Anisotropic Rabi model: lowest level of a sector

A doublet (σz = ±1, σ₊ = σ₋† = |↑⟩⟨↓|) couples to an untruncated oscillator a. In units of a's quantum,
H = a†a + 0.5σz + 0.4(aσ₊ + a†σ₋) + 1.5(a†σ₊ + aσ₋).
Enclose the lowest energy E among the states that H connects to |0,↓⟩ (no quanta).

Bounds are rounded outwards (lower ones down, upper ones up). Gaps, misses and percentage errors come from the printed numbers.

aσ₊ annihilates |0,↓⟩, and a†σ₊ and a†σ₋ alternately generate |0,↓⟩, |1,↑⟩, |2,↓⟩, |3,↑⟩, |4,↓⟩, …. In this chain d(n) = ⟨n|H|n⟩ and β(n) = ⟨n−1|H|n⟩², counting sites from 0.
|2j,↓⟩: d(2j) = 2j − 0.5, β(2j) = 0.16(2j).
|2j+1,↑⟩: d(2j+1) = (2j+1) + 0.5 = 2j + 1.5, β(2j+1) = 2.25(2j+1).
Thus d = −0.5, 1.5, 1.5, 3.5, 3.5, 5.5, 5.5, 7.5, … and β = 0, 2.25, 0.32, 6.75, 0.64, 11.25, 0.96, 15.75, ….

For any weight q > 0, a link can lower the energy by at most qψ(n)² + (β/q)ψ(n−1)², by a completed square. So H ≥ diag R, with R(n) = d(n) − q(n) − β(n+1)/q(n+1) and q(0) = 0. The weights q(2j) = 2j and q(2j+1) = 2j+1 give
R(2j) = 2j − 0.5 − 2j − 2.25 = −2.75,
R(2j+1) = 2j + 1.5 − (2j+1) − 0.16 = 0.34.
So R = −2.75, 0.34, −2.75, 0.34, −2.75, … and E ≥ R(0) = −2.75.

Now keep sites 0 to 5 exact. For the tail, q(2j) = 0.5(2j) and q(2j+1) = 0.9(2j+1) give
R(2j) = 2j − 0.5 − 0.5(2j) − 2.5 = j − 3,
R(2j+1) = 2j + 1.5 − 0.9(2j+1) − 0.32 = 0.2j + 0.28.
Beyond site 5, R(n) ≥ R(6) = 0 ≥ x = −1.357, so there the pivots of H − x, eliminated inwards by p(n) = d(n) − x − β(n+1)/p(n+1), are at least q(n). From q(6) = 3, rounding down:
p(5): 6.857 − 0.96/3 → 6.537
p(4): 4.857 − 11.25/6.537 → 3.136
p(3): 4.857 − 0.64/3.136 → 4.652
p(2): 2.857 − 6.75/4.652 → 1.406
p(1): 2.857 − 0.32/1.406 → 2.629
p(0): 0.857 − 2.25/2.629 → 0.001
All are positive, so E ≥ −1.357. The state ψ = (50, −29, 11, −6, 2, −1) has Σψ² = 3503 and Σdψ² = −1250 + 1261.5 + 181.5 + 126 + 14 + 5.5 = 338.5, and the links subtract 2(1450√2.25 + 319√0.32 + 66√6.75 + 12√0.64 + 2√11.25) ≥ 5086.4, so ⟨H⟩ ≤ (338.5 − 5086.4)/3503 ≤ −1.355.

The coupling lowers the level by S = d(0) − E ≈ 0.856. Each row is a separate certificate, whose pivots keep more digits than the worked ones.
last site kept | lower (pivots) | upper (chain cut there) | gap/S | time
1 | −2.00 (tail) | −1.30 | 0.82 | 4 ms
2 | −1.48 | −1.32 | 0.19 | 3 ms
3 | −1.3576 | −1.3538 | 0.0044 | 2 ms
5 | −1.356063 | −1.356002 | 7.1e-5 | 3 ms
6 | −1.356044 | −1.356027 | 2.0e-5 | 3 ms
8 | −1.356037391 | −1.356037305 | 1.0e-7 | 3 ms
(tail): set by the least R further out.

The bound −2.75 misses by 163% of S, of which 54% is ⟨R⟩ − R(0) and 46% the dropped squares. Uncertified, ⟨a†a⟩ ≈ 0.348 and ⟨σz⟩ ≈ −0.510.

Second-order perturbation theory about site 0 gives −0.5 − 2.25/2 ≈ −1.625, which is too low by 31% of S. Fourth order adds (2.25/2²)(2.25/2 − 0.32/2) ≈ 0.543, and the sum, −1.082, is too high by 32% of S. Without the odd links (rotating-wave approximation) the lowest level is the unpaired |0,↓⟩, at −0.5, which is too high by 100% of S.

With the couplings scaled by λ, new round weights, and the miss and S taken from each row's upper bound:
λ | bound from the least R | E | its miss/S
0.25 | −0.6875 | [−0.5684, −0.5683] | 175%
0.5 | −1.063 | [−0.755, −0.754] | 122%
1.5 | −6.13 | [−2.27, −2.26] | 220%
2 | −9.50 | [−3.76, −3.75] | 177%
3 | −20.75 | [−8.24, −8.23] | 162%